Exactly solvable pieces for the SU(3) Heisenberg model on a bond-depleted simple cubic lattice, J = (1/4, 1, 3/4)

SU(3) spins, each with three colours, sit on an infinite simple cubic lattice with 1/6 of its bonds removed. Its 3D cell has four sites (A1 to A4), and A2(1,0,0) is A2 shifted by (1,0,0) cells. Each cell's ten bonds form three symmetry classes:
class 1, J₁ = 1/4: A1–A2, A1–A2(1,0,0), A3–A4, A3–A4(1,0,0) (making chains)
class 2, J₂ = 1: A1–A4(1,0,1), A2–A3(0,−1,0) (making dimers)
class 3, J₃ = 3/4: A1–A3, A1–A3(0,−1,1), A2–A4, A2–A4(0,−1,1) (making chains)
H = Σ J Pᵢⱼ counts each bond once, and Pᵢⱼ swaps two sites' colours. Bound the ground-state energy per site, e.

Decimal bounds are rounded outwards (lower ones down, upper ones up). Gaps and percentages come from the printed numbers.

Let pₖ be the mean of ⟨P⟩ over class k. The classes have 1, 1/2 and 1 bonds per site, so e = (1/4)p₁ + (1/2)p₂ + (3/4)p₃. An operator inequality on a small piece, averaged over its symmetry copies, constrains p₁, p₂ and p₃ in any state. Minimizing e under such constraints gives a lower bound. A piece's sites are numbered as listed. The sum C of all swaps within a set equals Σ (column − row) over the boxes of its Young diagram, which has at most three rows, and subsets' diagrams combine by the Littlewood–Richardson rule. Diagrams are given by row lengths, in the order of the C terms.

Single bonds allow −1 ≤ p₁, p₂, p₃ ≤ 1, so e ≥ −3/2, with the optimum p = (−1, −1, −1).

Stars.
(a) On the three-arm star {A1, A3, A3(0,−1,1), A4(1,0,1)}, P₁₂+P₁₃+P₁₄ = C(1…4) − C(2…4) has minimum −2, at [2,1,1] [2,1] (C = −2, 0), and next −1, at [3,1] [3] (C = 2, 3). Its bonds 1–4 (class 2) and 1–2, 1–3 (class 3) give p₂ + 2p₃ ≥ −2, which the last optimum's −3 violates.
(b) On the four-arm star {A1, A2, A3, A3(0,−1,1), A4(1,0,1)}, P₁₂+P₁₃+P₁₄+P₁₅ = C(1…5) − C(2…5) has minimum −2, at [2,2,1] [2,2] (C = −2, 0) and [3,1,1] [3,1] (C = 0, 2), and next −1, at [4,1] [4] (C = 5, 6). Its bonds 1–2 (class 1), 1–5 (class 2) and 1–3, 1–4 (class 3) give p₁ + p₂ + 2p₃ ≥ −2, which the last optimum's −4 violates.
By p₂ ≥ −1, (a) and (b), e = (1/8)p₂ + (1/8)(p₂ + 2p₃) + (1/4)(p₁ + p₂ + 2p₃) ≥ −1/8 − 1/4 − 1/2 = −7/8, now at p = (0, −1, −1/2).

Complete multipartite pieces.
(c) On the square {A1, A4, A2, A3} (opposite corners first), P₁₃+P₁₄+P₂₃+P₂₄ = C(1…4) − C(3,4) − C(1,2) has minimum −2, at [2,1,1] [2] [1,1] (C = −2, 1, −1) and [2,2] [2] [2] (C = 0, 1, 1), up to swapping like groups of sites, and next 0, for example at [2,1,1] [1,1] [1,1] (C = −2, −1, −1). Its bonds 1–3, 2–4 (class 1) and 1–4, 2–3 (class 3) give 2p₁ + 2p₃ ≥ −2, which the last optimum's −1 satisfies.
They gain nothing, as p = (0, −1, −1/2) still satisfies the one inequality kept for these pieces.

Trial states give upper bounds.
A group of n sites, antisymmetrized in n colours, has P = −1 inside. Between groups of n and m sites with s colours in common, ⟨P⟩ = s/(nm).
Colour {A1, A4(1,0,1)} with 1,2 and {A2, A3(0,−1,0)} with 1,3, and repeat in every cell. Then p₁ = 1/4, p₂ = −1 and p₃ = 1/4, so e ≤ −1/4 = −0.25.
Random colours have e = 1/2, and the trial state gains 3/4 on that.

Each row keeps the pieces above it, except in the last column. Gaps run from the exact fractions above to the −1/4 of the trial state, relative to that gain.
pieces added | inequalities kept for these pieces (the strongest for each left side) | e ≥ | gap | e ≥ from these and single bonds
single bonds | 6 | −1.5000 | 167% | −1.5000
stars | 13 | −0.8750 | 83% | −0.8750
complete multipartite pieces | 1 | −0.8750 | 83% | −1.2500
The last column also rests on:
  for complete multipartite pieces, e = (1/2)p₂ + (1/2)p₃ + (1/8)(2p₁ + 2p₃) ≥ −1/2 − 1/2 − 1/4 = −5/4
Of the inequalities kept in all rows together, eleven aren't printed above, as no bound in the table needs them.

So −0.8750 ≤ e ≤ −0.2500. The trial state leaves slack 0 in p₂ ≥ −1, 3/2 in (a) and 7/4 in (b). Multiplied by 1/8, 1/8 and 1/4, that is 0%, 30% and 70% of the gap of 5/8. With e ≤ −1/4, the inequalities above force p₃ ≤ 0.667.

Varying J₃ alone also uses:
  2p₁ + p₂ ≥ −2, from equal weights on the three-arm star {A1, A2, A2(1,0,0), A4(1,0,1)}
  2p₁ + p₂ + 2p₃ ≥ −2, from equal weights on the five-arm star {A1, A2, A3, A2(1,0,0), A3(0,−1,1), A4(1,0,1)}
The bound is then a broken line:
J₃ | optimal p | e ≥
0 to 1/4 | (−1/2, −1, 0) | −5/8
1/4 to 1 | (0, −1, −1/2) | −1/2 − (1/2)J₃
1 to 2 | (0, 0, −1) | −J₃